The order of 3 forms of C₈H₈, by two-sided energy bounds

A. o-Xylylene, C₈H₈, is the planar ring C(CH₂)–C(CH₂)–CH–CH–CH–CH, numbered 1 to 6 in that order, with C7 on C1 and C8 on C2. The ring atoms lie on a circle in the yz plane, with z pointing from its centre to the middle of C1–C2 and numbers increasing from +z towards +y, and outside bonds are radial (120° angles within substituents). Its bonds, and their symmetric copies, are C1–C2 = 1.52, C2–C3 = 1.46, C3–C4 = 1.36, C4–C5 = 1.45, C1–C7 = 1.36 and C–H = 1.09 Å. Its state is the lowest ¹A₁ in C₂v, from π₁² π₂² π₃² π₄².
B. p-Xylylene, C₈H₈, is the planar ring C(CH₂)–CH–CH–C(CH₂)–CH–CH, numbered 1 to 6 in that order, with C7 on C1 and C8 on C4. The ring atoms lie on a circle in the yz plane, with z pointing from its centre to C1 and numbers increasing from +z towards +y, and outside bonds are radial (120° angles within substituents). Its bonds, and their symmetric copies, are C1–C2 = 1.46, C2–C3 = 1.36, C1–C7 = 1.36 and C–H = 1.09 Å. Its state is the lowest ¹Ag in D₂h, from π₁² π₂² π₃² π₄².
C. Heptafulvene, C₈H₈, is the planar ring C(CH₂)–CH–CH–CH–CH–CH–CH, numbered 1 to 7 in that order, with C8 on C1. The ring atoms lie on a circle in the yz plane, with z pointing from its centre to C1 and numbers increasing from +z towards +y, and outside bonds are radial (120° angles within substituents). Its bonds, and their symmetric copies, are C1–C2 = 1.47, C2–C3 = 1.36, C3–C4 = 1.45, C4–C5 = 1.36, C1–C8 = 1.37 and C–H = 1.09 Å. Its state is the lowest ¹A₁ in C₂v, from π₁² π₂² π₃² π₄².

At each geometry Ĥ is the Coulomb Hamiltonian of 8 π electrons (48 more are frozen) in 8 orbitals: the highest occupied π orbitals of restricted Hartree–Fock in cc-pVDZ, and the virtual combinations that complete the STO-3G π space by largest overlap. Its rounded integrals define a finite-basis problem, not the continuum one. Bound the energy differences, in mEh, from k Lanczos steps on each Hartree–Fock (HF) determinant. Bounds are rounded outwards. Widths are taken from the printed bounds; other table entries, intermediate steps and diagnostics use unrounded values.

As exceptions, Ritz differences, bounds on differences and percentages based on them come from bounds that are already rounded. The percentage after “at least” is rounded down.

Count each spectrum from its own HF energy (−307.559 Eh for A), so that the first Lanczos element is a₁ = 0. Later diagonal elements are a_k, and off-diagonal ones b_k. β is the second level rounded down, proved by an untimed Cholesky factorization of the whole matrix with its lowest state lifted. Percentages are the largest uncertified weights of excitations.
form | HF energy | states | second level | β | largest part of b₁² | b₁ | a₂ | b₂
A | 0 | 900 | 31% π₄² → π₅² | 146 | 8.6% π₃ π₄ → π₅ π₇ | 271.46 | 767.42 | 419.10
B | −13.07423 | 480 | 30% π₄² → π₅² | 153 | 9.8% π₂ π₄ → π₅ π₇ | 269.92 | 765.18 | 415.36
C | 1.89877 | 900 | 22% π₄ → π₆ | 171 | 5.6% π₄² → π₆² | 271.68 | 773.80 | 412.24

The lowest Ritz value U is an upper bound, and Temple's U − σ²/(β − U) a lower one. Lehmann's, the best from the same moments, is the lowest level after adding the diagonal element that makes β an eigenvalue. Take k = 2. For B, U = 765.18/2 − √(765.18²/4 + 269.92²) ≈ −85.63, with the residual σ = 415.36×85.63/√(269.92² + 85.63²) = 125.60, so Temple gives −85.63 − 125.60²/238.63 ≈ −151.8. Lehmann's extra element is 153 + 415.36²/(765.18 − 153 + 269.92²/153) = 311.5, which gives −139.6. For A, U = 767.42/2 − √(767.42²/4 + 271.46²) ≈ −86.32, with the residual σ = 419.10×86.32/√(271.46² + 86.32²) = 127.00, so Temple gives −86.32 − 127.00²/232.32 ≈ −155.8. Lehmann's extra element is 146 + 419.10²/(767.42 − 146 + 271.46²/146) = 302.0, which gives −143.0.

To enclose the difference between A and B (uncertified, 11.51), start from that of the HF energies, add a bound on the first one's correlation energy, and subtract the opposite bound on the second's. The correlation energies shown use Lehmann's bound:
k | ms | correlation, B | correlation, A | Ritz difference (no bound) | Temple | Lehmann | width/difference
1 | 2 | [−476.2, 0] | [−504.8, 0] | 13.1 | [−491.8, 489.3] | [−491.8, 489.3] | 85
2 | 4 | [−139.6, −85.6] | [−143.0, −86.3] | 12.4 | [−57.2, 78.6] | [−44.4, 66.4] | 9.6
3 | 6 | [−108.7, −98.2] | [−110.8, −99.4] | 11.87 | [−3.8, 26.0] | [0.4, 22.4] | 1.9
4 | 8 | [−103.5, −100.7] | [−105.2, −102.1] | 11.67 | [6.9, 15.9] | [8.5, 14.5] | 0.52
6 | 11 | [−101.94, −101.64] | [−103.52, −103.20] | 11.51 | [10.91, 12.07] | [11.19, 11.82] | 0.055
8 | 14 | [−101.824, −101.784] | [−103.390, −103.348] | 11.51 | [11.409, 11.611] | [11.468, 11.551] | 0.0072
10 | 18 | [−101.815, −101.809] | [−103.379, −103.373] | 11.51 | [11.493, 11.529] | [11.504, 11.517] | 0.0011

Against the uncertified −101.81 and −103.38, the printed upper bounds at k = 4 are off by 1.11 and 1.28, which cancel to 0.17 in their difference. In the enclosure they add, along with Lehmann's 1.69 and 1.82, to 5.9 before its own rounding. The first row to prove that A lies above B is k = 3. Correlation within this space lowers the difference by at least 11%.

form | largest weights (uncertified) | correlation, k = 10 | above B | kJ/mol | CCSD(T), kJ/mol
A | 85% RHF and 2.2% π₄² → π₅² | [−103.379, −103.373] | [11.504, 11.517] | [30.20, 30.24] | 25.5
B | 86% RHF and 2.7% π₄² → π₅² | [−101.815, −101.809] | 0 | 0 | 0
C | 86% RHF and 1.3% π₄² → π₆² | [−101.823, −101.821] | [14.959, 14.968] | [39.27, 39.30] | 38.3

The last column, uncertified, correlates the valence electrons in all of cc-pVDZ. It puts A 16% below the middle of its interval, an effect of the small space that the bounds do not cover.